Testing the textbook uncertainty estimate for a Coulomb-plus-quadratic potential on the half-line

(a) A particle on the half-line x > 0, with ψ(0) = 0, has H = −d²/dx² + V with V = x²/2 − 1/x (ħ²/2m = 1). E₀ is its lowest energy. The kinetic energy here is at least (9/4)/⟨x²⟩. Let C be the minimum over s > 0 of F = 9/(4s²) + V(s). Prove or refute the claim E₀ ≥ C.
(b) As in (a), with V = 4x² − 1/x.

Bounds, including those on C, are rounded outwards (lower ones down, upper ones up). Gaps and percentages come from the rounded numbers as printed.

(a) Writing ψ = xf(x) makes f a radial function in 3 dimensions, with ∇²f = f″ + 2f′/x and weight x².

Jensen's inequality would settle it if V were convex in x², but −1/x is concave in it. Here F = s²/2 − 1/s + 9/(4s²), and
  s²(F − 101/72) = s⁴/2 − 101s²/72 − s + 9/4 = (s − 4/3)²(s²/2 + 4s/3 + 91/72) + 1/324 ≥ 0
while F(4/3) = 8/9 − 3/4 + 81/64 = 809/576 < 1.405. So C is at most that, and at least 101/72 > 1.402.

The state f = e^(−a²x²/2) has ⟨xⁿ⁺²⟩/⟨xⁿ⟩ = (n + 3)/(2a²) and ⟨x⟩ = 2/(√π·a), and kinetic energy 3a²/2. So ⟨H⟩ = 3a²/2 + 3/(4a²) − 2a/√π, which has a minimum near a = 0.953, and a = 1 gives E₀ ≤ 3/2 + 3/4 − 2/√π = 9/4 − 2/√π < 1.122. That is less than C, so the claim is false.

A valid lower bound. For real W(x), integrating ‖f′ + Wf‖² by parts gives H = A†A + U, with A = d/dx + W and U = V + div W − W², where div W = W′ + 2W/x (it is enough to treat f that vanish near x = 0). As A†A ≥ 0, E₀ ≥ inf U, and a number lies under U if the difference can be written with no negative term. With W = kx + b + a/x, U = (1/2 − k²)x² − 2bkx − 2ak − b² + 3k + (−2ab + 2b − 1)/x + (a − a²)/x², and inf U is largest near a = 0.0282, b = 0.404 and k = 0.599. For W = 7x/12 + 5/12 + 1/(40x),
  div W = 7/4 + 5/(6x) + 1/(40x²) and W² = 49x²/144 + 35x/72 + 73/360 + 1/(48x) + 1/(1600x²)
  U = 23x²/144 − 35x/72 + 557/360 − 3/(16x) + 39/(1600x²)
  x²(U − 527/500) = 23x⁴/144 − 35x³/72 + 4439x²/9000 − 3x/16 + 39/1600 = (x − 6/5)²[(23/144)(x − 37/115)² + 1/46000] + 7x/30000 + 107/200000 ≥ 0
so E₀ ≥ 527/500 = 1.054.

So 1.054 ≤ E₀ ≤ 1.122, a gap of 4.9% of the kinetic energy (1.39). Numerically (uncertified) E₀ ≈ 1.0843. On the same scale the lower bound misses it by 2.2%, and the upper by 2.7%. C ≈ 1.4045 lies above the numerical E₀ by 23% of that scale.

(b) Jensen's inequality would settle it if V were convex in x², but −1/x is concave in it. Here F = 4s² − 1/s + 9/(4s²), and
  s²(F − 24/5) = 4s⁴ − 24s²/5 − s + 9/4 = 4(s² − 2/3)² + (8/15)(s − 15/16)² + 1/288 ≥ 0
while F(4/5) = 64/25 − 5/4 + 225/64 = 7721/1600 < 4.826. So C is at most that, and at least 24/5 = 4.8.

The state f = e^(−a²x²/2) has ⟨xⁿ⁺²⟩/⟨xⁿ⟩ = (n + 3)/(2a²) and ⟨x⟩ = 2/(√π·a), and kinetic energy 3a²/2. So ⟨H⟩ = 3a²/2 + 6/a² − 2a/√π, which has a minimum near a = 1.52, and a = 3/2 gives E₀ ≤ 27/8 + 8/3 − 3/√π = 145/24 − 3/√π < 4.350. That is less than C, so the claim is false.

A valid lower bound. With W = bx + a, U = (4 − b²)x² − 2abx + 3b − a² + (2a − 1)/x, and inf U is largest near a = 0.500 and b = 1.71. For W = 5x/3 + 1/2,
  div W = 5 + 1/x and W² = 25x²/9 + 5x/3 + 1/4
  U = 11x²/9 − 5x/3 + 19/4
  U − 46/11 = 11x²/9 − 5x/3 + 25/44 = (11/9)(x − 15/22)² ≥ 0
so E₀ ≥ 46/11 > 4.181.

So 4.181 ≤ E₀ ≤ 4.350, a gap of 4.8% of the kinetic energy (3.49). Numerically (uncertified) E₀ ≈ 4.3204. On the same scale the lower bound misses it by 4.0%, and the upper by 0.85%. C ≈ 4.8161 lies above the numerical E₀ by 14% of that scale.